Is there a bond in the 5gπg state of an electron and the charges 0.8 and 0.8?

An electron in ℝ³ has H = −½Δ − 0.8/r_A − 0.8/r_B in atomic units, with A and B fixed R apart. In ξ = (r_A+r_B)/R and η = (r_B−r_A)/R, the level that becomes 5g in the united atom, 5gπg, has axial angular momentum m = 1, no node in ξ and 3 nodes in η. With its energy E(R), does W = E + 0.64/R have a well, or dip under its limit at infinite R?

Bounds are rounded outwards (lower ones down, upper ones up), with the well's depth rounded down and distances after "good to" up. The percentage comes from the printed numbers.

At large R, 5gπg becomes the antisymmetric pair of n = 3 parabolic states with n₁ = 0, n₂ = 1, at −8/225. There W ≈ −0.03556 − 4/(25R) − 9/(2R²) + 45/(4R³) (uncertified), which attracts at long range through the charges 0.8 and −0.2 of the fragments.

With E = −2p²/R², 2r_Ar_B(H−E) is the sum of X = −∂(ξ²−1)∂ + 1/(ξ²−1) + p²(ξ²−1) − 1.6Rξ on ξ > 1 and Y = −∂(1−η²)∂ + 1/(1−η²) + p²(1−η²) on |η| < 1. X's lowest eigenvalue α and Y's fourth β grow with p and cancel at the level, so 5gπg lies above a trial energy exactly when α + β > 0 there. On Laguerre and Legendre series, X and Y are diagonal plus a sum of squares. Dropping the squares beyond a cut gives exact floors under α and β, and zeroing the coefficients beyond it gives ceilings.
An uncertified scan of the curve suggests three distances, and their energies the trial value W = −0.0408, where p² = 0.32R + 0.0204R²:
R = 30, p² ≈ 27.960: α ≥ −34.9 and β ≥ 35.3, so α + β ≥ 0.4.
R = 40, p² ≈ 45.440: α ≤ −45.39 and β ≤ 45.12, so α + β ≤ −0.27.
R = 50, p² ≈ 67.000: α ≥ −55.9 and β ≥ 56.2, so α + β ≥ 0.3.
So W is under −0.0408 at 40 but above it at 30 and 50, and has a minimum between. Shorter cuts at N Laguerre and L Legendre terms of the right parity show how many that takes:
N | L | W(30) ≥ | W(40) ≤ | W(50) ≥ | well? | time
2 | 3 | −0.04290 | −0.04054 | −0.05039 | undecided | 8 ms
2 | 4 | −0.04038 | −0.04111 | −0.04199 | undecided | 7 ms
2 | 5 | −0.04035 | −0.04112 | −0.04059 | yes | 7 ms
3 | 5 | −0.03993 | −0.04115 | −0.04043 | yes | 7 ms

Closer triples narrow it. W(38) is at least 6.8×10⁻⁵ under W(36) and 2.5×10⁻⁵ under W(40). W(38.4) is at least 2.5×10⁻⁷ under W(38.2) and 6.2×10⁻⁷ under W(38.6). W(38.36) is at least 2.9×10⁻⁹ under W(38.34) and 5.8×10⁻⁹ under W(38.38). So a minimum lies within 0.02 of 38.36, where W ≤ −0.04118.

Here are more enclosures along 5gπg. The kinetic energy T, and W's slope, which the virial theorem gives as −(W+T)/R from unrounded values, are uncertified.
R | E | W + 8/225 | T | slope
23 | [−0.06239, −0.06238] | [0.00099, 0.00101] | 0.0641 | −0.0013
31 | [−0.06091, −0.06090] | [−0.00471, −0.00469] | 0.0498 | −0.00031
38 | [−0.05803, −0.05802] | [−0.00564, −0.00562] | 0.0415 | −8×10⁻⁶
48 | [−0.05392, −0.05391] | [−0.00504, −0.00502] | 0.0361 | 9.4×10⁻⁵
61 | [−0.04989, −0.04988] | [−0.00385, −0.00383] | 0.0346 | 7.9×10⁻⁵
96 | [−0.04438, −0.04437] | [−0.00216, −0.00214] | 0.0350 | 2.8×10⁻⁵
150 | [−0.04109, −0.04108] | [−0.00127, −0.00125] | 0.0354 | 9.8×10⁻⁶

To cover the gaps between these points, note that the product RE falls as R grows, with slope −T. So a floor under E at R keeps W ≥ −0.046 inwards as far as (RE + 0.64)/(−0.046):
E(150) ≥ −0.0411 gives RW ≥ −5.525, good to 121.
E(121) ≥ −0.0425 gives RW ≥ −4.5025, good to 98.
E(98) ≥ −0.0442 gives RW ≥ −3.6916, good to 81.
E(81) ≥ −0.0462 gives RW ≥ −3.1022, good to 68.
E(68) ≥ −0.0484 gives RW ≥ −2.6512, good to 58.
E(58) ≥ −0.0507 gives RW ≥ −2.3006, good to 50.1.
E(50.1) ≥ −0.0532 gives RW ≥ −2.02532, good to 44.1.
E(44.1) ≥ −0.0555 gives RW ≥ −1.80755, good to 39.3.
E(39.3) ≥ −0.0575 gives RW ≥ −1.61975, good to 35.3.
E(35.3) ≥ −0.0592 gives RW ≥ −1.44976, good to 31.6.
E(31.6) ≥ −0.0607 gives RW ≥ −1.27812, good to 27.8.
E(27.8) ≥ −0.0619 gives RW ≥ −1.08082, good to 23.5.
E(23.5) ≥ −0.0625 gives RW ≥ −0.82875, good to 18.1.
E(18.1) ≥ −0.0609 gives RW ≥ −0.46229, good to 10.1.
E(10.1) ≥ −0.0548 gives RW ≥ 0.08652, good to 0.
That is 15 steps. W ≥ −0.042 takes 40 steps (0.2 s). W ≥ −0.0413 takes 104 steps (0.7 s).

So the least W for R ≤ 150 is in [−0.0413, −0.04118], a gap of 2.1% of the depth 0.00562 that comes next. 5gπg is bound by at least 0.00562 hartree (0.15 eV) against −8/225. Multiplying both charges by t, at R/t, multiplies E by t² and the repulsion by t³, so it stays bound for t < 1 + 0.00562×38.36/0.64, which is at least 1.33.